A one-dimensional mixture of four Bose gases and one Fermi gas with contact repulsion

Spinless particles fill an infinite line, with ħ = 1, total density 1 and pair potentials λc δ(x − x′). We bound the ground-state energy per particle, E, at λ = 0.02, 0.1, 1 and 10.

Species | Density | Mass | c with A | c with B | c with C | c with D | c with E
A (boson) | 0.2 | 1 | 8 | 1 | 2 | 0 | 2
B (boson) | 0.3 | 0.5 | 1 | 4 | 2 | 0 | 0
C (boson) | 0.1 | 1.25 | 2 | 2 | 3 | 3 | 0
D (boson) | 0.1 | 4 | 0 | 0 | 3 | 4 | 1
E (fermion) | 0.3 | 1 | 2 | 0 | 0 | 1 | –

Bounds on E and e(γ) are rounded outwards (lower ones down, upper ones up). Gaps come from the printed numbers.

A Lieb–Liniger gas of density n, inverse mass μ and coupling g has the energy density μn³e(γ)/2, with γ = g/(μn). Here e rises from γ at weak coupling to π²/3, and is enclosed from its integral equation, at the unrounded γ. The lowest state of any symmetry is bosonic, so this is a lower bound for any set of species that share μ and g. Split H into such pieces, where the μ's of those that hold a species add to at most its 1/mass, and the g's of those that hold a pair to at most its λc. The pieces' energies add to a lower bound. Like fermions never meet, so their coupling counts as ∞.

λ | Piece | n | μ | g | γ | e(γ) ≥ | Energy
0.02 | ABC | 0.6 | 0.31 | 0.02 | 0.108 | 0.093310 | 0.003124
0.02 | AC | 0.3 | 0.15 | 0.02 | 0.444 | 0.33137 | 0.000671
0.02 | AE | 0.5 | 0.021 | 0.04 | 3.81 | 1.5443 | 0.002027
0.02 | BC | 0.4 | 0.337 | 0.02 | 0.148 | 0.12553 | 0.001354
0.02 | DE | 0.4 | 0.0063 | 0.02 | 7.94 | 2.1402 | 0.000431
0.02 | A | 0.2 | 0.519 | 0.08 | 0.771 | 0.52144 | 0.001083
0.02 | B | 0.3 | 1.353 | 0.04 | 0.0985 | 0.086045 | 0.001572
0.02 | D | 0.1 | 0.2437 | 0.06 | 2.46 | 1.2002 | 0.000146
0.02 | E | 0.3 | 0.9727 | ∞ | ∞ | 3.2898 | 0.043200
So E ≥ 0.05360. Unused coupling: CD 0.06.
0.1 | ABC | 0.6 | 0.32 | 0.1 | 0.521 | 0.3786 | 0.01308
0.1 | AC | 0.3 | 0.14 | 0.1 | 2.38 | 1.175 | 0.00222
0.1 | AE | 0.5 | 0.099 | 0.2 | 4.04 | 1.592 | 0.00985
0.1 | BC | 0.4 | 0.333 | 0.1 | 0.751 | 0.5106 | 0.00544
0.1 | DE | 0.4 | 0.029 | 0.1 | 8.62 | 2.202 | 0.00204
0.1 | A | 0.2 | 0.441 | 0.4 | 4.54 | 1.688 | 0.00298
0.1 | B | 0.3 | 1.347 | 0.2 | 0.495 | 0.3628 | 0.00660
0.1 | D | 0.1 | 0.221 | 0.3 | 13.6 | 2.512 | 0.00028
0.1 | E | 0.3 | 0.872 | ∞ | ∞ | 3.289 | 0.03872
So E ≥ 0.0812. Unused coupling: CD 0.3.
1 | ABC | 0.6 | 0.44 | 1 | 3.79 | 1.539 | 0.0731
1 | AE | 0.5 | 0.556 | 2 | 7.19 | 2.063 | 0.0717
1 | BC | 0.4 | 0.356 | 1 | 7.02 | 2.044 | 0.0233
1 | DE | 0.4 | 0.25 | 1 | 10.0 | 2.310 | 0.0185
1 | A | 0.2 | 0.004 | 5 | 6250 | 3.287 | 0.0001
1 | B | 0.3 | 1.204 | 2 | 5.54 | 1.852 | 0.0301
1 | C | 0.1 | 0.004 | 1 | 2500 | 3.284 | 7×10⁻⁶
1 | E | 0.3 | 0.194 | ∞ | ∞ | 3.289 | 0.0086
So E ≥ 0.225. Unused coupling: AC 1, CD 3, DD 3.
10 | ABC | 0.6 | 0.75 | 10 | 22.2 | 2.773 | 0.2246
10 | AE | 0.5 | 0.25 | 20 | 160 | 3.209 | 0.0501
10 | BC | 0.4 | 0.05 | 2.3 | 115 | 3.178 | 0.0051
10 | DE | 0.4 | 0.25 | 10 | 100 | 3.162 | 0.0253
10 | B | 0.3 | 1.2 | 27.7 | 76.9 | 3.125 | 0.0506
10 | E | 0.3 | 0.5 | ∞ | ∞ | 3.289 | 0.0222
So E ≥ 0.377. Unused coupling: AA 50, AC 10, BC 7.7, CC 17.7, CD 30, DD 30.

From above, a group of species shares one Lieb–Liniger wavefunction, with μ averaged over its particles and g over its pairs. Groups that overlap are independent, and add the mean field λc n n′ for each two of their species. Separate domains divide the line; n is then the density inside one, and its energy is weighted by its share.

λ | Group | Domain (share) | n | μ | g | γ | e(γ) ≤ | Energy
0.02 | A | 1 (1) | 0.2 | 1 | 0.16 | 0.800 | 0.5372 | 0.002149
0.02 | B | 1 (1) | 0.3 | 2 | 0.08 | 0.133 | 0.1139 | 0.003075
0.02 | CD | 1 (1) | 0.2 | 0.525 | 0.065 | 0.619 | 0.4369 | 0.000917
0.02 | E | 1 (1) | 0.3 | 1 | ∞ | ∞ | 3.290 | 0.044415
Mean field adds 0.006200, so E ≤ 0.05676.
0.1 | A | 1 (1) | 0.2 | 1 | 0.8 | 4.00 | 1.585 | 0.00634
0.1 | B | 1 (1) | 0.3 | 2 | 0.4 | 0.667 | 0.4641 | 0.01253
0.1 | CD | 1 (1) | 0.2 | 0.525 | 0.325 | 3.10 | 1.377 | 0.00289
0.1 | E | 1 (1) | 0.3 | 1 | ∞ | ∞ | 3.290 | 0.04442
Mean field adds 0.03100, so E ≤ 0.0972.
1 | A | 1 (0.31) | 20/31 | 1 | 8 | 12.4 | 2.456 | 0.1022
1 | D | 1 (0.31) | 10/31 | 0.25 | 4 | 49.6 | 3.041 | 0.0040
1 | BC | 2 (0.69) | 40/69 | 1.7 | 51/16 | 3.23 | 1.412 | 0.1613
1 | E | 2 (0.69) | 10/23 | 1 | ∞ | ∞ | 3.290 | 0.0933
So E ≤ 0.361.
10 | A | 1 (0.29) | 20/29 | 1 | 80 | 116 | 3.180 | 0.1512
10 | D | 1 (0.29) | 10/29 | 0.25 | 40 | 464 | 3.262 | 0.0048
10 | BC | 2 (0.71) | 40/71 | 1.7 | 31.875 | 33.3 | 2.929 | 0.3161
10 | E | 2 (0.71) | 30/71 | 1 | ∞ | ∞ | 3.290 | 0.0881
So E ≤ 0.561.

Method | λ = 0.02 | λ = 0.1 | λ = 1 | λ = 10
E ≥, pieces of one species (0.05 s per λ) | 0.05001 | 0.0642 | 0.112 | 0.142
E ≥, pieces of up to two species (0.1 s) | 0.05320 | 0.0792 | 0.212 | 0.335
E ≥, pieces of up to three species (0.2 s) | 0.05360 | 0.0812 | 0.225 | 0.377
E ≥, pieces of up to four species (0.2 s) | 0.05360 | 0.0812 | 0.225 | 0.377
E ≥, pieces of up to five species (0.1 s) | 0.05360 | 0.0812 | 0.225 | 0.377
E ≤, all independent | 0.05682 | 0.0983 | 0.453 | 3.543
E ≤, one group | 1.98215 | 1.9822 | 1.983 | 1.983
E ≤, all apart | 0.16260 | 0.3494 | 1.030 | 1.678
E ≤, best grouping | 0.05676 | 0.0972 | 0.361 | 0.561
best gap/upper bound | 5.6% | 16% | 38% | 33%